Weighted cluster bounds for the t–J model on a two-dimensional net with four-rings, 8-rings and four sites per cell at n = 5/8

Spin-½ electrons move on an infinite two-dimensional lattice with sites A, B, C and D in each cell, and the operators c are projected so that no site is doubly occupied. Each cell's bonds, with the far end's cell offset in brackets, are of two types:
  α: A–B, A–B(1,0)
  β: A–C, A–D, A–C(1,1), D–A(1,1)
Coordination numbers are 6 for A, and 2 for B, C and D.

  H = Σ_bonds [−t T_ij + J(S_i·S_j − (1/4) n_i n_j)],

with T_ij = Σ_σ (c†_iσ c_jσ + h.c.), n_i = n_i↑ + n_i↓ and S_i the spin at i. Here t = 1 and J = 0.5. There are n = 5/8 electrons per site, or 5/2 per cell, and e is the ground-state energy per site. How well do clusters of 2 to 10 sites bound e from below?

Bounds are rounded outwards (lower ones down, upper ones up), and levels are rounded down unless marked “about”; a tiny safety margin can shift even round values. Unless stated otherwise, gaps and percentages come from the printed numbers.

Single bonds. Sharing each site's terms equally among its bonds writes H − μ Σ n_i, with μ = 1.6, as a sum of two-site operators h.
  α, 2 per cell (1 = A, 2 = B): h = −T_12 + 0.5 S_1·S_2 − 0.125 n_1 n_2 − (4/15) n_1 − 0.8 n_2. With N = 0 to 2 electrons the lowest levels are 0, −8/15 − (1/15)√241 ≥ −1.5683 and −47/30.
  β, 4 per cell (1 = A, 2 = C): the same h as α.
A cell has ⟨Σ n_i⟩ = 2.5, so e ≥ [2 × (−1.5683) + 4 × (−1.5683) + 1.6 × 2.5]/4 ≥ −1.3525.

Upper bounds come from trial states. Uncorrelated sites, filled at random, have energy −75/1024. A Fermi sea with one fixed spin direction on each site (a net spin of 0.31 per site) gives e ≤ −0.5840. Separate strips holding 11/12 of the bonds, in matrix-product states of bond dimension 120, give e ≤ −0.7263. A gap is the distance from a lower bound to −0.7263, relative to the energy −75/1024 + 0.7263 ≈ 0.6531 gained over the uncorrelated sites.

Anderson's clusters. Averaging a ground state over the lattice's symmetries keeps its energy and gives equivalent terms equal means. The equivalent sites are C ~ D. So if a cluster operator h has the same total coefficient, for each type of term, as one cell of H − μ Σ n_i, then 4e − 2.5μ = ⟨h⟩, which is at least the lowest level λ of h over all sectors of particle number and Sᶻ. Each bound has its own best μ, and a cluster's means refer to a mixture of the lowest states of h with the right density. The table gives the lower bound on e when each total is shared equally, and when the shares are optimized. Sites are named by position, so B10 is site B of cell (1,0).
row | sites | shape | bonds | largest sector | equal weights | optimized | gap | seconds
(a) | A00 B00 C00 | path | 1α 1β | 6 | −1.2743 | −1.2743 | 84% | <0.1
(b) | A00 B00 D00 C11 | star | 1α 2β | 12 | −1.0723 | −1.0723 | 53% | <0.1
(c) | A00 B00 D00 A11 | path | 1α 2β | 12 | −1.1410 | −1.1334 | 62% | <0.1
(d) | A00 B00 D00 A11 C11 | 4-ring, one dangling site | 1α 4β | 30 | −1.0694 | −1.0220 | 45% | 0.1
(e) | A00 B00 D00 A11 B11 C11 | 4-ring, two dangling sites | 2α 4β | 90 | −0.9962 | −0.9962 | 41% | <0.1
(f) | A00 D00 A01 A11 B11 C11 | 4-ring, two dangling sites | 2α 4β | 90 | −1.0360 | −0.9907 | 40% | 0.2
(g) | A00 D00 A11 B11 C11 D11 C22 | 4-ring, three dangling sites | 1α 6β | 210 | −0.9909 | −0.8965 | 26% | 0.4
(h) | A00 D00 A11 B11 C11 D11 A22 | 4-ring, three dangling sites | 1α 6β | 210 | −1.0519 | −0.9558 | 35% | 0.5
(i) | A00 D00 A11 B11 C11 D11 A22 C22 | two 4-rings, one dangling site | 1α 8β | 560 | −1.0214 | −0.8924 | 25% | 0.5
(j) | A00 D00 A11 B11 C11 D11 B21 C22 | 4-ring, four dangling sites | 2α 6β | 560 | −0.9000 | −0.7939 | 10% | 0.8
(k) | A00 D00 A11 B11 C11 D11 B21 A22 C22 | two 4-rings, two dangling sites | 2α 8β | 1680 | −0.9432 | −0.7932 | 10% | 1
(l) | A00 D00 A10 B10 D10 A11 C11 A21 B21 C21 | two 4-rings, four 8-rings | 4α 8β | 4200 | −0.9738 | −0.9738 | 38% | 2
(m) | A00 D00 A01 A11 B11 C11 D11 B21 A22 C22 | two 4-rings, three dangling sites | 3α 8β | 4200 | −0.9643 | −0.7927 | 10% | 13
With equal weights (h), (i), (k), (l) and (m) each lose to some smaller cluster. Optimized, (g) with 7 sites beats every equal-weight row. At equal size, optimized (j) beats (i) and (m) beats (l) despite having fewer bonds.

Number the sites as listed, from 1. Row (c) has bonds α 12, β 13 34. Its optimized weights, at μ = 0.47, round to
  h = −2 T_12 − 2.44 T_13 − 1.56 T_34 + S_1·S_2 + 1.04 S_1·S_3 + 0.96 S_3·S_4 − 0.25 n_1 n_2 − 0.39 n_1 n_3 − 0.11 n_3 n_4 − 0.22 n_1 − 0.25 n_4 − 0.47 n_2 − 0.94 n_3.
With 0, 1, 2, … electrons the lowest levels are about 0.00, −3.93, −5.707, −5.710, −4.23. The proved minimum gives e ≥ [−5.7101 + 0.47 × 2.5]/4 ≥ −1.1338. A separate certificate, not shown, has less rounded coefficients, and its own minimum over all particle numbers gives −1.1334.

Row (d) has bonds α 12, β 13 15 34 45. Its optimized weights, at μ = 0.3, round to
  h = −2 T_12 − 2.26(T_13 + T_15)/2 − 1.74(T_34 + T_45)/2 + S_1·S_2 + 1.91(S_1·S_3 + S_1·S_5)/2 + 0.09(S_3·S_4 + S_4·S_5)/2 − 0.25 n_1 n_2 + 2.39(n_1 n_3 + n_1 n_5)/2 − 2.89(n_3 n_4 + n_4 n_5)/2 − 1.79 n_1 + 1.49 n_4 − 0.3 n_2 − 0.6(n_3 + n_5)/2.
The levels are about 0.00, −3.75, −4.821, −4.838, −4.835, −3.20. The proved minimum gives e ≥ [−4.8380 + 0.3 × 2.5]/4 = −1.0220.

Row (f) has bonds α 35 45, β 12 16 24 46. Its optimized weights, at μ = 0.6, round to
  h = −0.63 T_35 − 1.37 T_45 − 1.42(T_12 + T_16)/2 − 2.58(T_24 + T_46)/2 − 0.12 S_3·S_5 + 1.12 S_4·S_5 + 0.76(S_1·S_2 + S_1·S_6)/2 + 1.24(S_2·S_4 + S_4·S_6)/2 − 0.38 n_3 n_5 + 0.13 n_4 n_5 − 0.66(n_1 n_2 + n_1 n_6)/2 + 0.16(n_2 n_4 + n_4 n_6)/2 + 0.03 n_1 + 0.12 n_3 − 0.75 n_4 − 0.6 n_5 − 1.2(n_2 + n_6)/2.
The levels are about 0.00, −3.08, −4.76, −5.462, −5.463, −5.466, −4.56. The proved minimum gives e ≥ [−5.4664 + 0.6 × 2.5]/4 = −0.9916. A separate certificate with less rounded coefficients gives −0.9907.

Row (k) has bonds α 34 37, β 12 15 23 35 36 39 68 89. In its certificate, at μ = 0.22, h is the sum over rows of the coefficient times the average of the operators.
operators | equal share | mean at equal shares (uncertified) | optimized coefficient, rounded
T_ij on β bonds, total −4:
  T_12, T_15, T_68, T_89 | 1/2 | 0.68 | −0.06
  T_23, T_35, T_36, T_39 | 1/2 | 0.30 | −3.94
S_i·S_j on β bonds, total 2:
  S_1·S_2, S_1·S_5, S_6·S_8, S_8·S_9 | 1/2 | −0.18 | 0.03
  S_2·S_3, S_3·S_5, S_3·S_6, S_3·S_9 | 1/2 | −0.03 | 1.97
n_i n_j on β bonds, total −0.5:
  n_1 n_2, n_1 n_5, n_6 n_8, n_8 n_9 | 1/2 | 0.26 | −0.08
  n_2 n_3, n_3 n_5, n_3 n_6, n_3 n_9 | 1/2 | 0.35 | −0.42
n_i on A, total −0.22:
  n_1, n_8 | 2/3 | 0.58 | 0.05
  n_3 | 1/3 | 0.58 | −0.27
The terms that leave no choice add −2(T_34 + T_37)/2 + (S_3·S_4 + S_3·S_7)/2 − 0.25(n_3 n_4 + n_3 n_7)/2 − 0.22(n_4 + n_7)/2 − 0.44(n_2 + n_5 + n_6 + n_9)/4.
The levels are about 0.00, −2.62, −3.689, −3.701, −3.721, −3.721, −3.725, −3.719, −3.714, −2.63. The proved minimum gives e ≥ [−3.7246 + 0.22 × 2.5]/4 ≥ −0.7937. A separate certificate with less rounded coefficients gives −0.7932. Equal weights let ⟨T_12⟩ exceed ⟨T_23⟩ by 0.38, and the optimum brings both to about 0.43.

Reweighting (k) gains 0.1500, or 69% of its gap at equal weights. By the unrounded bounds of separate runs, reweighting only T_ij gives 60% of that gain, only S_i·S_j gives 26%, only n_i n_j gives 5% and only n_i gives under 1%. Reweighting all but T_ij gives 64%, all but S_i·S_j gives 77%, all but n_i n_j gives over 99% and all but n_i gives 97%.

The gap 0.0669 of (k) splits among the terms of H by the difference of their uncertified means:
term | coefficient per site | mean in the bound | in the best trial state | part of the gap
T_ij on α bonds | −0.5 | 0.485 | 0.354 | 0.066
T_ij on β bonds | −1 | 0.434 | 0.439 | −0.005
S_i·S_j on α bonds | 0.25 | −0.079 | −0.059 | 0.005
n_i n_j on α bonds | −0.0625 | 0.278 | 0.355 | −0.005
S_i·S_j on β bonds | 0.5 | −0.069 | −0.067 | 0.001
n_i n_j on β bonds | −0.125 | 0.361 | 0.320 | 0.005

Result: −0.7927 ≤ e ≤ −0.7263, a gap of 10%. The lower bound comes from row (m), by a separate certificate that is not shown. The best mean-field energy found, −0.5840, is too high by 0.1423 to 0.2087.